Lower bounds from smaller clusters, for charges (−2, −4, +3, +3) of masses (2, 2, 1, 1)

Four point charges move in continuous three-dimensional space, with H = Σ pᵢ²/2mᵢ + Σᵢ<ⱼ qᵢqⱼ/rᵢⱼ and ħ = 1. Particles 1 to 4 have charges −2, −4, +3, +3 and masses 2, 2, 1, 1. E is the bottom of the spectrum, at zero total momentum, with identical particles symmetric in space. Labels such as 13 name groups of particles. Bound E by splitting H.

Bounds are rounded outwards (lower ones down, upper ones up). Gaps, and percentages of them, come from the printed numbers.

If H is split into pieces, E is at least the sum of their ground energies. An attraction −g/r with kinetic energy νk²/2, where the momentum k is conjugate to the separation, has the ground energy −g²/(2ν). An isolated pair has ν = 1/mᵢ + 1/mⱼ:
attracting pairs | g | ν | energy alone
13, 14 | 6 | 1.5 | −12
23, 24 | 12 | 1.5 | −48

Drop the repulsions (12, 34) and divide each particle's kinetic energy equally among its attractions. Rounded down, the pairs get ν₁₃ = ν₁₄ = ν₂₃ = ν₂₄ = 0.75, so E ≥ −½[2 × 36/0.75 + 2 × 144/0.75] = −240.00. Better, particle 1 gives 0.5 to 13 and 0.5 to 14; 2 gives 0.5 to 23 and 0.5 to 24; 3 gives 0.25 to 13 and 0.75 to 23; 4 gives 0.25 to 14 and 0.75 to 24. Then ν₁₃ = ν₁₄ = 0.5; ν₂₃ = ν₂₄ = 1, and E ≥ −½[2 × 36/0.5 + 2 × 144/1] = −216.00.

At zero total momentum p₁ can be eliminated, and any combination Σcₙpₙ with cⱼ − cᵢ = 1 (and c₁ = 0) is conjugate to the separation of i and j. A semidefinite program picks
k₁₃ = 0.6p₂ + p₃ + 0.49p₄, ν₁₃ = 0.796
k₁₄ = 0.6p₂ + 0.49p₃ + p₄, ν₁₄ = 0.796
k₂₃ = −0.4p₂ + 0.6p₃ − 0.18p₄, ν₂₃ = 1.292
k₂₄ = −0.4p₂ − 0.18p₃ + 0.6p₄, ν₂₄ = 1.292
To three decimals, Σνk² is 0.987p₂² + 1.494p₃² + 1.494p₄² + 0.989p₂·p₃ + 0.989p₂·p₄ + 1.002p₃·p₄, and twice the kinetic energy is p₂² + 1.5p₃² + 1.5p₄² + p₂·p₃ + p₂·p₄ + p₃·p₄. Unrounded, the latter minus the former is positive semidefinite. So E ≥ −½[2 × 36/0.796 + 2 × 144/1.292] ≥ −156.69.

A triple can also keep part of a repulsion. Each takes a positive part of the kinetic form, which fixes its three ν (rounded here, with their shares of the isolated values; the rest of each is spent in triples that lack that pair). Its energy is at least inf (hφ)/φ for its Hamiltonian h and any φ > 0 (Barta). Here log φ is a polynomial of 255 terms in compactified distances, and Bernstein expansions verify the infimum. With optimized shares:
234: potential −8.76/r₂₃ − 8.76/r₂₄ + 9/r₃₄, with ν₂₃ = 0.9944 (66%), ν₂₄ = 0.9944 (66%), ν₃₄ = 0.7440 (37%). Its pair 23 alone would have −38.58, and the triple is above −40.269.
123 (and likewise 124): potential −6/r₁₃ − 3.24/r₂₃ + 4/r₁₂, with ν₁₃ = 1.1604 (77%), ν₂₃ = 0.4923 (33%), ν₁₂ = 0.2243 (22%). Its pair 13 alone would have −15.51, and the triple is above −16.006.
No attraction goes to 134. So E ≥ −40.269 − 2 × 16.006 ≥ −72.29.

From above, 200 correlated Gaussians give E ≤ −67.02, in ball arithmetic. Relative to that energy:
pieces | E ≥ | gap | seconds
pairs, equal shares | −240.00 | 258% | –
pairs, tuned shares | −216.00 | 222% | –
pairs, mixed momenta | −156.69 | 134% | 0.02
triples | −72.29 | 7.9% | 38
Thus −72.29 ≤ E ≤ −67.02, from the row for triples. Triples close 94% of the gap that pairs leave.

The rest is uncertified. The triples' own trial energies add up to −71.81, so up to about 9.1% of their gap comes from bounding them, and the rest from the splitting. With the repulsions dropped, the best triples would give about −152. In the Gaussian state the repulsion is 21.8 (12) and 30.1 (34), or 58% of the pairs' gap of 89.67. Each triple's mean in that state exceeds its bound. The last column is the loss, relative to |E|, of the best splitting without that triple and its copies.
triple | mean | excess, over all copies | loss without it
234 | −38.247 | 2.022 | 45%
123 (×2) | −14.388 | 3.236 | 50%

The relaxations' optimal ⟨1/r⟩, beside the Gaussian state's:
pairs | coupling | pairs' optimum | triples' optimum | Gaussians
12 | +8 | dropped | 2.8 | 2.73
13, 14 | −6 | 7.54 | 3.9 | 3.23
23, 24 | −12 | 9.29 | 6.0 | 6.13
34 | +9 | dropped | 2.8 | 3.34